Glauber dynamics of the Ising model with mixed couplings in a field on the square–octagon lattice

Every site of the square–octagon lattice (each site has 2 square bonds and 1 linking bond) has a spin + or −. A configuration's weight has a factor 1/2 per square bond with equal spins, 6/5 per linking bond with equal spins and 3 per +. At rate 1 each site is redrawn given the rest. Bound the generator's least nonzero decay rate Δ, for all large periodic systems whose sides are multiples of 6 cells.

All bounds and ranges are rounded outwards (lower limits down, upper ones up). The percentage width comes from the printed bounds.

Dobrushin's bound. A one-site difference between two coupled copies heals at rate 1. It spreads to a neighbour no faster than its influence, the total variation by which it changes that neighbour's law. So Δ ≥ 1 − Σ influence. Throughout, outside neighbours are treated as independent, even if shared or adjacent, which only adds cases. A site's law, as one neighbour (the partner) changes, with one row for each value of its odds:
other neighbours | odds +:− without the partner | P(+) if the partner is +, − | influence
square bond:
square +, linking + | 9:5 | 9/19, 18/23 | 135/437
square +, linking − | 5:4 | 5/13, 5/7 | 30/91
square −, linking + | 36:5 | 18/23, 72/77 | 270/1771
square −, linking − | 5:1 | 5/7, 10/11 | 15/77
linking bond:
square ++ | 3:4 | 9/19, 5/13 | 22/247
square +− | 3:1 | 18/23, 5/7 | 11/161
square −− | 12:1 | 72/77, 10/11 | 2/77
Here 1 − (2·30/91 + 1·22/247) gives Δ ≥ 0.251.

Pairs. Minus the generator is a sum H of projectors hₓ = 1 − (conditional average over site x), which commute unless adjacent, so H² ≥ H + Σ{h,h′} over bonds. Also {h,h′} ≥ −c(h + h′), with c the two sites' maximal correlation given the rest. The largest distinct values:
bond | their odds without each other | joint weights | c²
square | 5:4, 5:4 | [[25,40], [40,16]] | 1200²/(65·56·65·56) = 900/8281
linking | 3:4, 3:4 | [[9,10], [10,16]] | 44²/(19·26·19·26) = 484/61009
So the largest c on each bond equals the largest influence, and this gains nothing on Dobrushin.

The coefficient of h may depend on the other sites, which h leaves alone. An exact check shows {h,h′} + ah + a′h′ ≥ 0 with these a, listed by the site's odds without its partner, for partner +, −:
square bond: 9:5 → 0.27, 0.42; 36:5 → 0.15, 0.29; 5:4 → 0.28, 0.4; 5:1 → 0.18, 0.32
linking bond: 3:4 → 0.11, 0.08; 12:1 → 0.07, 0; 3:1 → 0.08, 0.06
Over its bonds, a site's a add up to 2·0.27 + 0.11 = 0.65 amid square ++, linking +; 0.42 + 0.15 + 0.08 = 0.65 amid square +−, linking +; 2·0.28 + 0.08 = 0.64 amid square ++, linking −; 0.4 + 0.18 + 0.06 = 0.64 amid square +−, linking −; 2·0.29 + 0.07 = 0.65 amid square −−, linking +; 2·0.32 + 0 = 0.64 amid square −−, linking −. The largest possible sum is 0.65, so Δ ≥ 0.35.

Clusters. A semidefinite program shares the products in H² among the bonds and the connected sets of k sites, so that each set's Σb{h,h′} + Σah is ≥ 0 for every boundary. Then Δ ≥ 1 − Σa, summed over the sets that contain a site.
k | shapes | boundary cases | Δ ≥ (each a constant) | Δ ≥ (each a depends on the neighbours) | unknowns in the latter | seconds
2 | 2 | 16 | 0.251 | 0.369 | 14 | 0.01
3 | 2 | 60 | 0.324 | 0.386 | 55 | 0.06
4 | 5 | 157 | 0.367 | 0.401 | 120 | 0.8
5 | 6 | 452 | 0.380 | 0.403 | 254 | 21
Without the positive products of non-neighbours, k = 5 gives 0.379.

Upper bound. Δ ≤ ⟨H²⟩/⟨H⟩ for any test function. Take Σεₓuₓ, with u = 1, −1 on +, − and ε changing sign across square bonds only. With dₓ = hₓuₓ, the ratio is 1 + 2Σ_bonds Re(ε*ε′)⟨dd′⟩/Σ_sites |ε|²⟨d²⟩. Each average lies between its extremes over all boundary conditions of a surrounding patch:
patch | ⟨d²⟩ | ⟨dd′⟩ square | ⟨dd′⟩ linking | Δ ≤
6 sites (0.01 s) | 0.712 to 0.806 | 0.178 to 0.206 | −0.0743 to −0.0394 | 0.510
10 sites (0.02 s) | 0.744 to 0.796 | 0.186 to 0.204 | −0.0588 to −0.0496 | 0.471
14 sites (0.03 s) | 0.748 to 0.783 | 0.191 to 0.2 | −0.0575 to −0.0518 | 0.446
20 sites (0.6 s) | 0.755 to 0.774 | 0.192 to 0.198 | −0.0562 to −0.0524 | 0.437
Per cell, the last is 1 + (−8·0.192 − 4·0.0524)/(4·0.774). So 0.403 ≤ Δ ≤ 0.437, a width of 7.8% of the upper bound.